Laser alignment of 3,3-difluorooxetane at 50 GW/cm²

Treat 3,3-difluorooxetane (SMILES FC1(F)COC1) as a rigid rotor with polarizabilities 5.94, 5.69 and 6.59 Å³ along its principal axes of inertia a, b and c (B3LYP/def2-SVPD), in a linearly polarized, nonresonant laser. With no angular momentum about the polarization, a state is a function of the polarization's direction n = (x, y, z) in that frame. In GHz, with L = −i n×∇ on the unit sphere, rounded rotational constants, a coupling of 0.3163 per Å³·GW/cm² and an isotropic shift dropped,

H = 5.88 L_x² + 3.25 L_y² + 3.03 L_z² − 4x² − 14.2z².

Ignoring nuclear spin, bound the ground level E, the distance δ to the lowest level that is odd under n → −n, and the alignment ⟨z²⟩. All claims are about this model, not about experiment.

Bounds, including derived ones, are rounded outwards (lower ones down, upper ones up). Percentages come from the printed numbers.

Write X = x², Y = y² and Z = z², so that X + Y + Z = 1. Since ‖(iL_x − w·yz)ψ‖² ≥ 0, L_x² ≥ w(Z − Y) − w²YZ for any real w, and cyclically for the other axes. The choices w = (0.865, −0.954, −0.217) give

5.88 L_x² ≥ 5.0862(Z − Y) − 4.399563YZ,
3.25 L_y² ≥ −3.1005(X − Z) − 2.957877ZX,
3.03 L_z² ≥ −0.65751(Y − X) − 0.14267967XY,

so H ≥ U ≈ −6.443X − 5.7437Y − 6.0133Z − 4.3996YZ − 2.9579ZX − 0.1427XY. A quadratic on a triangle is lowest at a corner, or at a stationary point of an edge or of the inside. The corners give −6.4430, −5.7437 and −6.0133, and the stationary points −6.9825 at (0, 0.469, 0.531) and −6.9832 at (0.573, 0, 0.427). Hence E ≥ −6.984, where the potential alone gives −14.2.

The table shows what each square is worth, with the other w's optimized again. If the w's add to zero, U is the local energy of the exponential of a quadratic form, as in Barta's method. Slack is the distance to the best upper bound below, −6.5895246, relative to the zero-point energy 7.61.

choice | bound | slack
all three free | −6.984 | 5.2%
sum zero: (0.907, −0.86, −0.047) | −7.002 | 5.4%
without 5.88 L_x² | −8.98 | 31%
without 3.25 L_y² | −7.78 | 16%
without 3.03 L_z² | −7.009 | 5.5%

From above, a constant has energy −18.2/3, so E ≤ −6.066, too high by 6.9% of the zero-point energy. To converge, keep the spherical harmonics of one parity up to degree J (Ritz's upper bound), and among the rest replace the potential by −14.2. That lowers H and leaves only degree J + 2 coupled, while higher degrees lie above 3.03(J + 4)(J + 5) − 14.2.

J (even, odd) | E | odd level | δ | time
0, 1 | [−6.74, −6.06] | [−0.44, −0.18] | [5.62, 6.56] | 8 ms
2, 3 | [−6.5897, −6.5874] | [−0.40784, −0.40747] | [6.1795, 6.1823] | 10 ms
4, 5 | [−6.5895259, −6.5895246] | [−0.40782088, −0.40782077] | [6.18170, 6.18171] | 10 ms

This passes the three squares at J = 0. Without the laser δ would be 6.28, so it is now 0.98 of that. E is concave in the coefficient 14.2 of −z², with slope −⟨z²⟩. It is at least −6.547639 at 14.1 and −6.631495 at 14.3, and at most −6.589524 midway. So (−6.547639 + 6.589524)/0.1 ≤ ⟨z²⟩ ≤ (−6.589524 + 6.631495)/0.1, and the c axis of 3,3-difluorooxetane has 0.41885 ≤ ⟨z²⟩ ≤ 0.41971. The last Ritz state has means (0.296, 0.285, 0.419) for (X, Y, Z), uncertified.

Gaps and ratios use the printed bounds unless stated. Intermediate decimals and uncertified values are each rounded from full precision.